A donor in a prolate valley and a magnetic field

The masses along x, y and z are 1, 1 and 20. In effective atomic units H = ½(p_x + A_x)² + ½(p_y + A_y)² + 0.025p_z² − 1/r, with A = 0.1(−y, x, 0) for a field B = 0.2. Enclose E, the second level with L_z = m = −2 and even parity under z → −z, in the 3D continuum.

Bounds are rounded outwards (lower ones down, upper ones up). Gaps and percentages come from the printed numbers.

Without the attraction the spectrum starts at E₀ = 0.1, the lowest Landau level.

Lowering every inverse mass to 0.05 and dropping the harmonic term leaves a Coulomb level with n = 4, so E ≥ −1/(2·0.05·4²) − 0.2 ≥ −0.8250.

To prove E ≥ ε, show that H − ε has at most one negative eigenvalue. For a share t of the kinetic energy, write H − ε = [t(p² + λ²)/2 − 1/r] + W. The bracket is diagonal in the Sturmians, which are Coulomb functions with the common exponent λ and ⟨1/r⟩ = 1. Its entries are tλn − 1, with n = radial nodes + ℓ + 1, so only the first few are negative. W is a sum of squares ‖Xψ‖². Projecting each Xψ on a few Sturmians can only lower it, and leaves a finite matrix (Bazley–Fox).

Take t = 0.05, λ = 4.1 and ε = −0.3353, so that W = 0.475|p_x − ip_y − 0.1i(x − iy)|² + 0.00025(x² + y²) + 0.00005 in this sector, where |X|² means X†X. Drop the last term, which is positive. Let c₁ to c₈ be ψ's coefficients on (nℓ) = 3d, 4d, 5d, 5g, 6d, 6g, 7d, 7g. The bracket is nonnegative on all others, and on these it gives
  −0.385c₁² − 0.18c₂² + 0.025c₃² + 0.025c₄² + 0.23c₅² + 0.23c₆² + 0.435c₇² + 0.435c₈².
Projected on n ≤ 5, the term in |p_x − ip_y − 0.1i(x − iy)|² adds
  4.663(c₁ + 0.3586c₂ − 0.2226c₃ + 0.2628c₄ − 0.1177c₅ + 0.08425c₆ + 0.001992c₇ − 0.001161c₈)²
  + 4.323(c₂ + 0.05128c₃ − 0.009150c₄ − 0.3678c₅ + 0.2636c₆ + 0.006059c₇ − 0.003531c₈)².
The term in x² + y² adds
  1.306e-4(c₁ − (√6/2)c₂ + (√21/7)c₃ − (5√7/42)c₄ − (√14/28)c₅ + (√70/84)c₆)²
  + 1.959e-4(c₂ − (3√14/7)c₃ + (5√42/189)c₄ + (3√21/14)c₅ − 0.3524c₆ − (√21/21)c₇ + 0.1271c₈)²
  + 1.132e-4(c₃ − (31√6/52)c₅ + (3√6/13)c₇)²
  + 1.310e-4(c₄ − (7√10/26)c₆ + (2√55/65)c₈)²
  + 2.637e-5(c₅ − (2/3)c₇)²
  + 8.441e-5(c₆ − (√22/11)c₈)².
The sum has the diagonal 4.28, 4.74, 0.268, 0.348, 0.880, 0.564, 0.435, 0.435. Eliminating c₈ down to c₁ gives the pivots 0.435, 0.435, 0.564, 0.495, 0.327, 0.046, 0.703, −0.199. With only one negative pivot, E ≥ −0.3353.

Now every square is projected on n ≤ N + 1 and ℓ ≤ max ℓ + 1. The upper bound is Rayleigh–Ritz's on n ≤ N, with its own λ, and both are checked in interval arithmetic.
N | max ℓ | functions | λ | t | lower | upper | gap/binding | seconds, given λ
4 | 3 | 2 | 4 | 0.049 | −0.33 | 0.13 | 2.7 | 0.06
5 | 4 | 4 | 3.5 | 0.047 | −0.21 | −0.040 | 1.0 | 0.06
7 | 6 | 9 | 3 | 0.044 | −0.114 | −0.058 | 0.33 | 0.06
9 | 8 | 16 | 2.5 | 0.049 | −0.0758 | −0.0657 | 0.059 | 0.06
12 | 11 | 30 | 2 | 0.049 | −0.07011 | −0.0686 | 0.0089 | 0.07
16 | 15 | 56 | 2.5 | 0.049 | −0.069814 | −0.069724 | 5.3e-4 | 0.08
22 | 19 | 108 | 2.5 | 0.049 | −0.06980171 | −0.0697971 | 2.7e-5 | 0.1
30 | 23 | 198 | 2.5 | 0.049 | −0.069801247 | −0.06980103 | 1.3e-6 | 0.1
42 | 29 | 378 | 2.5 | 0.049 | −0.0698012256 | −0.0698012232 | 1.4e-8 | 0.3
The binding energy obeys 0.1698012232 ≤ E₀ − E ≤ 0.1698012256, and relative gaps use its lower end. The earlier lower bounds fall short of the best upper one by 445% (heaviest mass) and 156% (the worked projection).

At N = 22 and ε = −0.06980171, W = 0.4755|p_x − ip_y − 0.1i(x − iy)|² + 0.000245(x² + y²) + 0.0005p_z² + 0.00197671. Without the term in |p_x − ip_y − 0.1i(x − iy)|², the bound is −0.56; without x² + y², the bound is −0.0756; without p_z², the bound is −0.07030.

Keeping only the lowest angular momenta, at N = 22 and the same λ, with t searched afresh:
max ℓ | its weight in ψ at N = 42 (uncertified) | lower | upper
2 | 0.2748 | none found | 0.085
4 | 0.4029 | −0.18 | −0.047
6 | 0.2321 | −0.093 | −0.0606
8 | 0.0696 | −0.0718 | −0.0664
10 | 0.0163 | −0.07012 | −0.0687

The best Ritz function's moments (uncertified) are ⟨1/r⟩ ≈ 0.206, ⟨x² + y²⟩ ≈ 23.3, ⟨z²⟩ ≈ 6.34, ⟨p_x² + p_y²⟩ ≈ 0.391 and ⟨p_z²⟩ ≈ 0.979.

Other levels, bounded the same way:
sector | level | lower | upper | level − E ≥ | ≤
m = 0, even in z | 1 | −1.04724 | −1.04720 | −0.97744 | −0.97739
m = 0, odd in z | 1 | −0.50350 | −0.50349 | −0.43370 | −0.43368
m = −1, even in z | 1 | −0.23059 | −0.23058 | −0.16079 | −0.16077
m = −2, even in z | 1 | −0.12039 | −0.12038 | −0.05059 | −0.05057

Varying B:
B | E₀ | binding at least | at most
0.06 | 0.03 | 0.10785 | 0.10786
0.14 | 0.07 | 0.14779 | 0.14780
0.2 | 0.1 | 0.16980 | 0.16981
0.28 | 0.14 | 0.19387 | 0.19388